Bottom of the lowest band, from local energies, in a hexagonal lattice with space group P6₃/mmc

A particle in the infinite continuum has H = −∇² + V, where

V = C₁ + 0.4 C₂
C₁ = [sin x − sin y − sin(x − y)] sin z
C₂ = cos(2x − y) + cos(x − 2y) + cos(x + y)

The coordinates are the phases bᵢ·r of the cell's reciprocal basis, so ∇² = ∂x² + ∂x∂y + ∂y² + 0.5∂z², with energies in units of ħ²b₁²/2m. Reciprocal vectors G = (h, j, l) have integer entries, and |G|² = h² + hj + j² + 0.5l². Bound the least energy E₀, which is measured from V's mean.

Bounds are rounded outwards (lower ones down, upper ones up). Percentages come from the printed numbers.

Term by term V ≥ −(1×3 + 0.4×3) = −4.2, and subdividing the cell proves V ≥ v = −1.64. To improve on E₀ ≥ −1.64, write H = (∇ + ∇S)†·(∇ + ∇S) + ε, with S real and periodic. Here ε = V + ∇²S − |∇S|² is the local energy of exp(−S). The first term is nonnegative and annihilates exp(−S), so min ε ≤ E₀ ≤ max ε (Barta).

Build S from C₁ and C₂. Each symmetrized wave C below has −∇²C = tC, so its coefficient in ∇Cᵢ·∇Cⱼ is that in CᵢCⱼ times (tᵢ + tⱼ − t)/2.

wave | t | size at most
C₁ | 1.5 | 3
C₂ | 3 | 3
C₃ = cos x + cos y + cos(x − y) | 1 | 3
C₄ = cos 2z | 2 | 1
C₅ = [cos x + cos y + cos(x − y)] cos 2z | 3 | 3
C₆ = cos 2x + cos 2y + cos(2x − 2y) | 4 | 3
C₇ = [sin 2x − sin 2y − sin(2x − 2y)] sin z | 4.5 | 3
C₈ = [cos(2x − y) + cos(x − 2y) + cos(x + y)] cos 2z | 5 | 3
C₉ = [cos 2x + cos 2y + cos(2x − 2y)] cos 2z | 6 | 3
C₁₀ = [sin(3x − 2y) − sin(3x − y) + sin(2x − 3y) − sin(2x + y) − sin(x − 3y) + sin(x + 2y)] sin z | 7.5 | 6
C₁₁ = cos 3x + cos 3y + cos(3x − 3y) | 9 | 3
C₁₂ = cos(4x − 2y) + cos(2x − 4y) + cos(2x + 2y) | 12 | 3

C₁² = 3/4 − (1/2) C₃ − (3/4) C₄ + (1/2) C₂ + (1/2) C₅ − (1/4) C₆ − (1/2) C₈ + (1/4) C₉, so |∇C₁|² = 9/8 − (1/2) C₃ − (3/8) C₄ + (1/8) C₆ + (1/2) C₈ − (3/8) C₉
C₁C₂ = C₁ − C₇ − (1/2) C₁₀, so ∇C₁·∇C₂ = (3/2) C₁ + (3/4) C₁₀
C₂² = 3/2 + C₂ + C₁₁ + (1/2) C₁₂, so |∇C₂|² = 9/2 + (3/2) C₂ − (3/2) C₁₁ − (3/2) C₁₂

For S = s₁C₁ + s₂C₂, ε has mean −1.125 s₁² − 4.5 s₂², and its terms include C₁ times 1 − 1.5 s₁ − 3 s₁s₂ and C₂ times 0.4 − 3 s₂ − 1.5 s₂².

The coefficients 2/3 and 2/15 would make ∇²S cancel V. Tuned for a term-by-term estimate, S = 0.37 C₁ + 0.12 C₂ gives
ε = −0.2188125 + 0.3118 C₁ + 0.0184 C₂ + 0.06845 C₃ + 0.0513375 C₄ − 0.0171125 C₆ − 0.06845 C₈ + 0.0513375 C₉ − 0.0666 C₁₀ + 0.0216 C₁₁ + 0.0216 C₁₂.
The waves add up to at most 2.1872 in size, so E₀ ≥ −2.407, which is no better than v.

Tuned for the true minimum, S = 0.39 C₁ + 0.095 C₂ gives
ε = −0.211725 + 0.30385 C₁ + 0.1014625 C₂ + 0.07605 C₃ + 0.0570375 C₄ − 0.0190125 C₆ − 0.07605 C₈ + 0.0570375 C₉ − 0.055575 C₁₀ + 0.0135375 C₁₁ + 0.0135375 C₁₂.
At (π, π/2, π/2), ε ≈ −0.726, and subdivision proves −0.742 ≤ ε ≤ 1.43 everywhere.

Since min ε is concave in S, it can be maximized numerically, and then proved by subdivision. The listed waves join S in order of their terms' sizes in the last ε above. The shortfall is measured from the upper end of −0.4316 ≤ E₀ ≤ −0.4315, which Ritz's method and a Schur complement give in 744 fully symmetric functions (the ground state is positive, so it has that symmetry).

waves in S | rounded coefficients of C₁, C₂ | E₀ ≥ | relative shortfall | time
C₁ and C₂ | 0.39, 0.096 | −0.740 | 71% | 0.4 s
+ C₃, C₁₀ | 0.42, 0.12 | −0.668 | 55% | 0.5 s
+ C₄, C₈, C₉ | 0.47, 0.10 | −0.547 | 27% | 0.5 s
+ C₅, C₆, C₇, C₁₁, C₁₂ | 0.49, 0.11 | −0.510 | 18% | 0.7 s
+ 12 more from the previous row's ε | 0.53, 0.12 | −0.455 | 5.4% | 1.4 s

Second-order perturbation theory gives −1²×(3/4)/1.5 − 0.4²×(3/2)/3 ≈ −0.5800, which is provably too low, by about 34% of |E₀|.

Scale V by λ, and compare the first row's bound and relative shortfall with those of the Schur complement on the 6 functions of least t, which lowers λV among the rest to a floor proved afresh for each λ. Barta's bounds use the unrounded coefficients.

λ | E₀ at most | floor of λV | rounded coefficients in S | Barta | Schur
0.25 | −0.032777 | −0.408 | 0.14, 0.031 | −0.0857 (161%) | −0.032799 (0.067%)
1 | −0.4315 | −1.64 | 0.39, 0.096 | −0.740 (71%) | −0.4391 (1.8%)
4 | −3.74 | −6.53 | 0.94, 0.26 | −4.40 (18%) | −4.46 (19%)
16 | −20.0 | −26.1 | 2.1, 0.66 | −21.5 (7.5%) | −29.1 (46%)

Barta's bound is the higher only at λ = 4 and 16.